Hydrogen in a hard sphere with a transverse electric field and a magnetic field

In atomic units and without spin, H = ½(p + A)² − 1/r + 0.3x, with A = 0.25(−y, x, 0), in the continuum ball r < 4, with ψ = 0 at its wall. Enclose E, the lowest level with odd parity in z. Levels are counted within that sector.

Bounds are rounded outwards (lower ones and floors down, upper ones up). Gaps come from the printed numbers.

Split off U = 0.3x + 0.03125(x² + y²), which is at least −1.2 in the ball. The rest, including 0.25L_z, separates, and local energies bound its first levels:
level | orbital (m) | at least | with U = −1.2
1 | 2p (0) | 0.1435 | −1.0565
2 | 3d (−1) | 0.3713 | −0.8287
3 | 4f (−2) | 0.6430 | −0.5570
4 | 3d (1) | 0.8713 | −0.3287
5 | 5g (−3) | 0.9799 | −0.2201
6 | 4f (0) | 1.1430 | −0.0570
7 | 3p (0) | 1.2615 | 0.0615
8 | 6h (−4) | 1.3869 | 0.1869
9 | 5g (−1) | 1.4799 | 0.2799
10 | 4f (2) | 1.6430 | 0.4430
11 | 4d (−1) | 1.8184 | 0.6184

Try f = r(4 − r)Y(1, 0), where Y(ℓ, m) are normalized spherical harmonics with Condon–Shortley signs.
  xY(1, 0) = r[−(√10/10)Y(2, 1) + (√10/10)Y(2, −1)], and ⟨r⟩ = 5/2.
  (x² + y²)Y(1, 0) = r²[(2/5)Y(1, 0) − (2√21/35)Y(3, 0)], and ⟨r²⟩ = 20/3.
With ⟨½p²⟩ = 21/32 and ⟨1/r⟩ = 7/16, E ≤ 0.65625 − 0.4375 + 1/12 ≤ 0.3021, and the variance is 0.3221. Temple's bound E ≥ ⟨H⟩ − variance/(ρ − ⟨H⟩) needs a floor ρ under level 2 but above ⟨H⟩, and −0.8287 is too low.

To raise it, replace U by sU − 1.2(1 − s), so that every level rises with s. A floor ρ for one level then stays valid at larger s. There, each negative root of (H − ρ)v = μ(H − ρ)²v in a basis gives a floor ρ + 1/μ for one of the levels below (Lehmann). With 455 polynomials, and each s chosen beforehand from their Ritz values:
s | floor used | new floors, from level 1 | seconds, given the matrices
0.1 | 0.6184 for level 11 | −0.9327, −0.6985, −0.4218, −0.1986, −0.0816, 0.0733, 0.1880, 0.3280, 0.4126, 0.5778 | 0.3
0.2 | 0.5778 for level 10 | −0.8138, −0.5714, −0.2880, −0.0720, 0.0564, 0.2009, 0.3140, 0.4689, 0.5440 | 0.07
0.3 | 0.4689 for level 8 | −0.6993, −0.4474, −0.1556, 0.0515, 0.1939, 0.3258, 0.4396 | 0.07
0.35 | 0.4396 for level 7 | −0.6435, −0.3865, −0.0901, 0.1120, 0.2623, 0.3871 | 0.08
0.4 | 0.3871 for level 6 | −0.5887, −0.3262, −0.0249, 0.1719, 0.3306 | 0.08
0.5 | 0.3306 for level 5 | −0.4815, −0.2079, 0.1040, 0.2895 | 0.07
0.6 | 0.2895 for level 4 | −0.3775, −0.0920, 0.2310 | 0.07
0.85 | 0.2310 for level 3 | −0.1285, 0.1877 | 0.07
With ρ = 0.1877 as the floor for level 2, the single function f still gives nothing. Four orthogonal functions, each normalized, do better:
function | row of H | row of H² | coefficient
r(4 − r)Y(1, 0) | 0.302, −0.245, 0.245, 0 | 0.4134, −0.4081, 0.2856, 0.0793 | 10
r²(4 − r)Y(2, 1) | −0.245, 1.145, 0, 0 | −0.4081, 2.1570, −0.1047, 0 | 2
r²(4 − r)Y(2, −1) | 0.245, 0, 0.645, 0.324 | 0.2856, −0.1047, 1.2616, 0.6326 | −5
r³(4 − r)Y(3, −2) | 0, 0, 0.324, 1.067 | 0.0793, 0, 0.6326, 3.0661 | 1
That mixture has ⟨H⟩ ≈ 14.432/130 ≈ 0.111, ⟨H²⟩ ≈ 37.0441/130 ≈ 0.2850 and variance 0.273, so −3.5 ≤ E ≤ 0.2.

Lehmann's lower bound is Temple's for the best mixture. Here it and Ritz's upper bound use polynomials in r, x, y and z that vanish at the wall, and Δ ≈ 0.335 is the distance to level 2.
degree | functions | Lehmann from 0.1877 | Ritz | gap/Δ | seconds, given the matrices
2 | 1 | no bound | 0.3021 | – | 0.003
3 | 4 | −0.89 | 0.09 | 2.9 | 0.003
4 | 10 | −0.066 | 0.030 | 0.29 | 0.004
5 | 20 | −0.003 | 0.017 | 0.060 | 0.004
6 | 35 | 0.0106 | 0.0148 | 0.013 | 0.004
8 | 84 | 0.014514 | 0.014570 | 1.7e-4 | 0.007
10 | 165 | 0.01456828 | 0.01456850 | 6.6e-7 | 0.02
The first floor, −0.8287, is below E itself.

The best function has ⟨x⟩ ≈ −1.19 (f has 0) and ⟨x² + y²⟩ ≈ 3.08 (f has 2.67), and its largest weights are 0.6190 on Y(1, 0), 0.2779 on Y(2, −1), 0.0525 on Y(3, −2), 0.0396 on Y(2, 1) and 0.0053 on Y(4, −3) (uncertified).

Scaling the applied fields:
factor | steps in s | level 2's floor before | after | lower | upper
0.1 | 1 | 0.4763 | 0.5962 | 0.142223 | 0.142224
0.3 | 2 | 0.1863 | 0.5449 | 0.131797 | 0.131798
0.7 | 4 | −0.3937 | 0.4371 | 0.079863 | 0.079864
1 | 8 | −0.8287 | 0.1877 | 0.014568 | 0.014569
At factor 1.3 no bound was found.